Building the Kantorovich potential of four electrons on 11 sites of a triangular lattice

A finite lattice model has four electrons, at most two per site. Along two unit vectors at 60°, the sites are A (1,0), B (2,0), C (0,1), D (1,1), E (2,1), F (3,1), G (1,2), H (2,2), J (3,2), K (1,3), L (2,3):

   A B
  C D E F
     G H J
      K L

The Coulomb pair energy 100/r is rounded to w = 100, 58, 50, 38, 33, 29, 28 at squared distances r² = 1, 3, 4, 7, 9, 12, 13. A pair on one site has w = 200. The mean occupations are ρ = A 1, B 0.5, C 0.5, D 0.5, E 0.3, F 0.2, G 0.3, H 0.2, J 0.2, K 0.2, L 0.1. A plan is a mixture of configurations (lists of occupied sites) with these means, and V is the least mean repulsion of any plan. No quantum state with these occupations has less.

The pair energies are
    A   B   C   D   E   F   G   H   J   K   L
A 200 100 100 100  58  38  50  38  29  33  28
B     200  58 100 100  58  58  50  38  38  33
C         200 100  50  33  58  38  28  38  29
D             200 100  50 100  58  38  50  38
E                 200 100 100 100  58  58  50
F                     200  58 100 100  50  58
G                         200 100  50 100  58
H                             200 100 100 100
J                                 200  58 100
K                                     200 100
L                                         200

Given any potential u on the sites, call a configuration's repulsion minus its sum of u its net energy. If c is the lowest of the 880 net energies, averaging gives V ≥ c + Σ u_i ρ_i. Start from the potential of ρ less the one unit of charge nearest the site (its own first), rounded: u = A 213, B 217, C 192, D 253, E 211, F 136, G 185, H 161, J 108, K 123, L 105. The lowest is BCDH, with c = 404 − 217 − 192 − 253 − 161 = −419, so V ≥ −419 + 778.9 = 359.9.

If every lowest configuration has at most k electrons in a set S, but ρ(S) > k, raising u on S by δ gains δ(ρ(S) − k), until a fuller configuration ties. Each step scans many sets for an S with a large gain. It lists the configurations that are lowest, then one that ties with them soonest and its present net energy.
1. S = A has ρ = 1 but gets none from BCDH. ADEL has 1 there, at 374 − 213 − 253 − 211 − 105 = −408, so δ = 11. Now u = (224, 217, 192, 253, 211, 136, 185, 161, 108, 123, 105), c = −419, V ≥ 370.9.
2. S = ACDG has ρ = 2.3 but gets 2 from ADEL, BCDH. ADGJ has 3 there, at 367 − 224 − 253 − 185 − 108 = −403, so δ = 16. Now u = (240, 217, 208, 269, 211, 136, 201, 161, 108, 123, 105), c = −451, V ≥ 375.7.
3. S = AB has ρ = 1.5 but gets 1 from ADEL, ADGJ, BCDH. ABCG has 2 there, at 424 − 240 − 217 − 208 − 201 = −442, so δ = 9. Now u = (249, 226, 208, 269, 211, 136, 201, 161, 108, 123, 105), c = −460, V ≥ 380.2.
4. S = ABCDEFJK has ρ = 3.4 but gets 3 from ABCG, ABCH, ADEL, ADGJ, BCDH. ADFK has 4 there, at 321 − 249 − 269 − 136 − 123 = −456, so δ = 4. Now u = (253, 230, 212, 273, 215, 140, 201, 161, 112, 127, 105), c = −472, V ≥ 381.8.
5. S = ABCDEFJ has ρ = 3.2 but gets 3 from ABCG, ABCH, ADEL, ADFK, ADGJ, BCDH. ADEJ has 4 there, at 383 − 253 − 273 − 215 − 112 = −470, so δ = 2. Now u = (255, 232, 214, 275, 217, 142, 201, 161, 114, 127, 105), c = −478, V ≥ 382.2.

The lowest configurations can now be mixed into ρ, and such a plan attains the bound:
probability | configuration | repulsion | sum of u
0.3 | ABCG | 100 + 100 + 50 + 58 + 58 + 58 = 424 | 902
0.2 | ABCH | 100 + 100 + 38 + 58 + 50 + 38 = 384 | 862
0.2 | ADEJ | 100 + 58 + 29 + 100 + 38 + 58 = 383 | 861
0.2 | ADFK | 100 + 38 + 33 + 50 + 50 + 50 = 321 | 799
0.1 | ADEL | 100 + 58 + 28 + 100 + 38 + 50 = 374 | 852
Hence V = 0.3·424 + 0.2·384 + 0.2·383 + 0.2·321 + 0.1·374 = 382.2, which is 308.86 below the mean field, ½Σ_ij w_ij ρ_i ρ_j = 691.06. Relative to that 308.86, the gap was 7.2% initially, 3.7% after step 1, 0.65% after step 3 and 0.13% after step 4.

An error in the potential leaves the bound valid, at this price:
change | a lowest configuration | change in c | change in Σ u_i ρ_i | loss
u_A + 5 | ABCG | −5 | 5 | 0
u_A − 5 | BCDH | 0 | −5 | 5
u_C + 5 | ABCG | −5 | 2.5 | 2.5
u_C − 5 | ADEJ | 0 | −2.5 | 2.5
u_E + 5 | ADEJ | −5 | 1.5 | 3.5
u_E − 5 | ABCG | 0 | −1.5 | 1.5
u_F + 5 | ADFK | −5 | 1 | 4
u_F − 5 | ABCG | 0 | −1 | 1